Model of an ion on sidebands of two modes with a Stark term: bounds on ⟨a†a⟩

A doublet (σz = ±1, σ₊ = σ₋† = |↑⟩⟨↓|) couples to untruncated oscillators a and b. In units of a's quantum,
H = a†a + b†b + 0.5σz + 0.1σz a†a + 0.2(a²σ₊ + a†²σ₋) + 0.6(b†σ₊ + bσ₋).
Enclose ⟨a†a⟩ in the lowest of the states that H connects to |0,0,↓⟩ (no quanta in a, none in b).

Bounds are rounded outwards (lower ones down, upper ones up), and pivots are rounded down. Widths come from the printed numbers.

a²σ₊ annihilates |0,0,↓⟩, and b†σ₊ and a†²σ₋ alternately generate |0,0,↓⟩, |0,1,↑⟩, |2,1,↓⟩, |2,2,↑⟩, |4,2,↓⟩, …. In this chain d(n) = ⟨n|H|n⟩ and β(n) = ⟨n−1|H|n⟩², counting sites from 0.
|2j,j,↓⟩: d(2j) = 2j + j − 0.5 − 0.1(2j) = 2.8j − 0.5, β(2j) = 0.04(2j)(2j−1).
|2j,j+1,↑⟩: d(2j+1) = 2j + (j+1) + 0.5 + 0.1(2j) = 3.2j + 1.5, β(2j+1) = 0.36(j+1).
Thus d = −0.5, 1.5, 2.3, 4.7, 5.1, 7.9, 7.9, 11.1, … and β = 0, 0.36, 0.08, 0.72, 0.48, 1.08, 1.2, 1.44, ….

The lowest state is a trial state for H + εa†a, whose lowest level therefore obeys E(ε) ≤ E(0) + ε⟨a†a⟩. So E(0) is needed from above, and E(±ε) from below. The state ψ = (200, −56, 6, −1) has Σψ² = 43173 and Σdψ² = −20000 + 4704 + 82.8 + 4.7 = −15208.5, and the links subtract 2(11200√0.36 + 336√0.08 + 6√0.72) ≥ 13640.2, so ⟨H⟩ ≤ (−15208.5 − 13640.2)/43173 ≤ −0.6682. Its own value of a†a, (72 + 2)/43173 ≈ 0.00171, is no bound.

For ε = 0.05, d(2j) = 2.9j − 0.5 and d(2j+1) = 3.3j + 1.5. For any weight q > 0, a link can lower the energy by at most qψ(n)² + (β/q)ψ(n−1)², by a completed square. So H ≥ diag R, with R(n) = d(n) − q(n) − β(n+1)/q(n+1) and q(0) = 0. The weights q(2j) = 1.25(2j) and q(2j+1) = 2.5(j+1) give
R(2j) = 2.9j − 0.5 − 1.25(2j) − 0.144 = 0.4j − 0.644,
R(2j+1) = 3.3j + 1.5 − 2.5(j+1) − 0.032(2j+1) = 0.736j − 1.032.
Beyond site 3, R(n) ≥ R(4) = 0.156 ≥ x = −0.6683, so there the pivots of H − x, eliminated inwards by p(n) = d(n) − x − β(n+1)/p(n+1), are at least q(n). From q(4) = 5, rounding down:
p(3): 5.4683 − 0.48/5 → 5.3723
p(2): 3.0683 − 0.72/5.3723 → 2.9342
p(1): 2.1683 − 0.08/2.9342 → 2.141
p(0): 0.1683 − 0.36/2.141 → 0.0001
All are positive, so E(0.05) ≥ −0.6683.

For ε = −0.05, d(2j) = 2.7j − 0.5 and d(2j+1) = 3.1j + 1.5. The same q gives R(2j) = 0.2j − 0.644 and R(2j+1) = 0.536j − 1.032. Beyond site 3, R(n) ≥ R(4) = −0.244 ≥ x = −0.6685, and from q(4) = 5:
p(3): 5.2685 − 0.48/5 → 5.1725
p(2): 2.8685 − 0.72/5.1725 → 2.7293
p(1): 2.1685 − 0.08/2.7293 → 2.1391
p(0): 0.1685 − 0.36/2.1391 → 0.0002
So E(−0.05) ≥ −0.6685.

Hence ⟨a†a⟩ ≥ (−0.6683 + 0.6682)/0.05 = −0.002 (which is trivial) and ⟨a†a⟩ ≤ (−0.6682 + 0.6685)/0.05 = 0.006. With more digits in the energies, and ⟨a†a⟩ ≈ 0.00149 as the scale:
last site kept | ε | lower | upper | width/⟨a†a⟩
1 | ±0.1 | −0.024 | 0.024 | 32
1 | ±0.01 | −0.24 | 0.24 | 322
1 | ±0.001 | −2.31 | 2.31 | 3101
3 | ±0.1 | 0.00137 | 0.00163 | 0.17
3 | ±0.01 | 0.00130 | 0.00168 | 0.26
3 | ±0.001 | −0.0003 | 0.0033 | 2.4
5 | ±0.1 | 0.00138 | 0.00162 | 0.16
5 | ±0.01 | 0.001480 | 0.001503 | 0.015
5 | ±0.001 | 0.0014897 | 0.0014935 | 0.0026

The curvature −E″(0) ≈ 0.0022 adds about 0.0022|ε| to the width at small ε, while errors in the energies are divided by |ε|. From the row with last site 5 and ε = ±0.001, 0.0014897 ≤ ⟨a†a⟩ ≤ 0.0014935.